Random pinning in a harmonic hexagonal close-packed lattice: the zero-point energy

Atoms of mass 1 on the infinite hexagonal close-packed lattice have one displacement x each. A site has 6 in-plane bonds and 6 interlayer bonds. A bond costs ½K(x_i − x_j)², with K = 2 (in-plane) and 1 (interlayer), and each site has a tether x². Independently, with probability 1/2, each tether has its stiffness multiplied by 16.
Bound the quantum ground-state energy per atom, e, with ħ = 1.

Bounds and ranges, including those in percent, are rounded outwards (lower ends down, upper ends up). Gaps and other percentages come from the printed bounds.

Let ξ = 1 or 16 be the factor on a tether's stiffness, so that ξ_k = ⟨ξᵏ⟩ = 17/2, 257/2, 4097/2, 65537/2. With D the force-constant matrix in mass-weighted coordinates, e = ½ tr √D per atom. This is 2.208930 to 2.208931 if every ξ = 1, and 3.529854 to 3.529855 if every ξ = 16. It is jointly concave in the ξ's and, as a trace norm, jointly convex in their square roots. By Jensen's inequality, the uniform crystal with ξ = 17/2 gives e ≤ 2.948, and that with ξ = 25/4 = ⟨√ξ⟩² gives e ≥ 2.748. Raising one ξ lowers D^(−1/2), and with it the slope of e in any other, so e is also concave in the probability. Two pure domains thus give e ≥ 1/2 × 2.208930 + 1/2 × 3.529854 ≥ 2.869.

At most μ₀ = 1 mode per atom can have ω > 0. The moments μ_k = tr Dᵏ per atom are sums over closed walks on the atoms. Staying has the weight (18 + 2ξ)/m, and stepping along a bond −K/m. Using one tether j times brings a factor ξ_j:
μ₁ = 18 + 2ξ₁ = 35
μ₂ = 354 + 72ξ₁ + 4ξ₂ = 1480
μ₃ = 7284 + 2124ξ₁ + 216ξ₂ + 8ξ₃ = 69482
μ₄ = 154170 + 58272ξ₁ + 8256ξ₂ + 240ξ₁² + 576ξ₃ + 16ξ₄ = 3431950

Now 2e sums ω over the modes, and μ_k sums ω²ᵏ. By Hölder's inequality, e ≤ ½√(μ₀μ₁) ≤ 2.9581 and e ≥ ½√(μ₁³/μ₂) ≥ 2.6911. Polynomials that are nonnegative for ω ≥ 0 and have no odd power beyond ω, summed over the modes, do better:
(ω − 4)²(ω − 7)²(ω² + 22ω + 149) = ω⁶ − 158ω⁴ + 13605ω² − 74536ω + 116816 ≥ 0, so 149072e ≤ 116816μ₀ + 13605μ₁ − 158μ₂ + μ₃, or e ≤ 2.8754.
ω(ω − 5)²(ω − 7)²(179ω³ + 4296ω² + 37081ω + 120960) = 179ω⁸ − 27717ω⁶ + 1642929ω⁴ − 56182175ω² + 148176000ω ≥ 0, so 296352000e ≥ 56182175μ₁ − 1642929μ₂ + 27717μ₃ − 179μ₄, or e ≥ 2.8559.

Such polynomials with n double roots need the moments up to μ_2n, and the best roots are Gauss nodes. The moments are exact, from an expansion in the fluctuations of ξ with the listed number of terms.
n | μ_2n/μ_(2n−1) | terms | e ≥ | e ≤ | gap/upper bound | seconds from n − 1 to n
2 | 49.4 | 82 | 2.8613 | 2.8746 | 0.46% | 0.004
3 | 51.2 | 422 | 2.86963 | 2.87260 | 0.10% | 0.008
4 | 51.8 | 2160 | 2.87195 | 2.87228 | 0.011% | 0.02
5 | 52.2 | 10700 | 2.872163 | 2.872252 | 0.0031% | 0.1
6 | 52.5 | 52212 | 2.872234 | 2.872247 | 0.00045% | 0.5
7 | 52.7 | 251964 | 2.872242 | 2.872246 | 0.00014% | 2
In all, 2.872242 ≤ e ≤ 2.872246.

The random mixture lies 0.099% to 0.100% above two pure domains. At other probabilities, with n = 7:
probability | μ₁ | μ₂ | e ≥ | e ≤ | excess over domains
0.1 | 23 | 640 | 2.342158 | 2.342206 | 0.048% to 0.051%
0.25 | 27.5 | 955 | 2.541466 | 2.541481 | 0.090% to 0.092%
0.75 | 42.5 | 2005 | 3.201625 | 3.201626 | 0.062% to 0.063%
0.9 | 47 | 2320 | 3.398689 | 3.398690 | 0.027% to 0.028%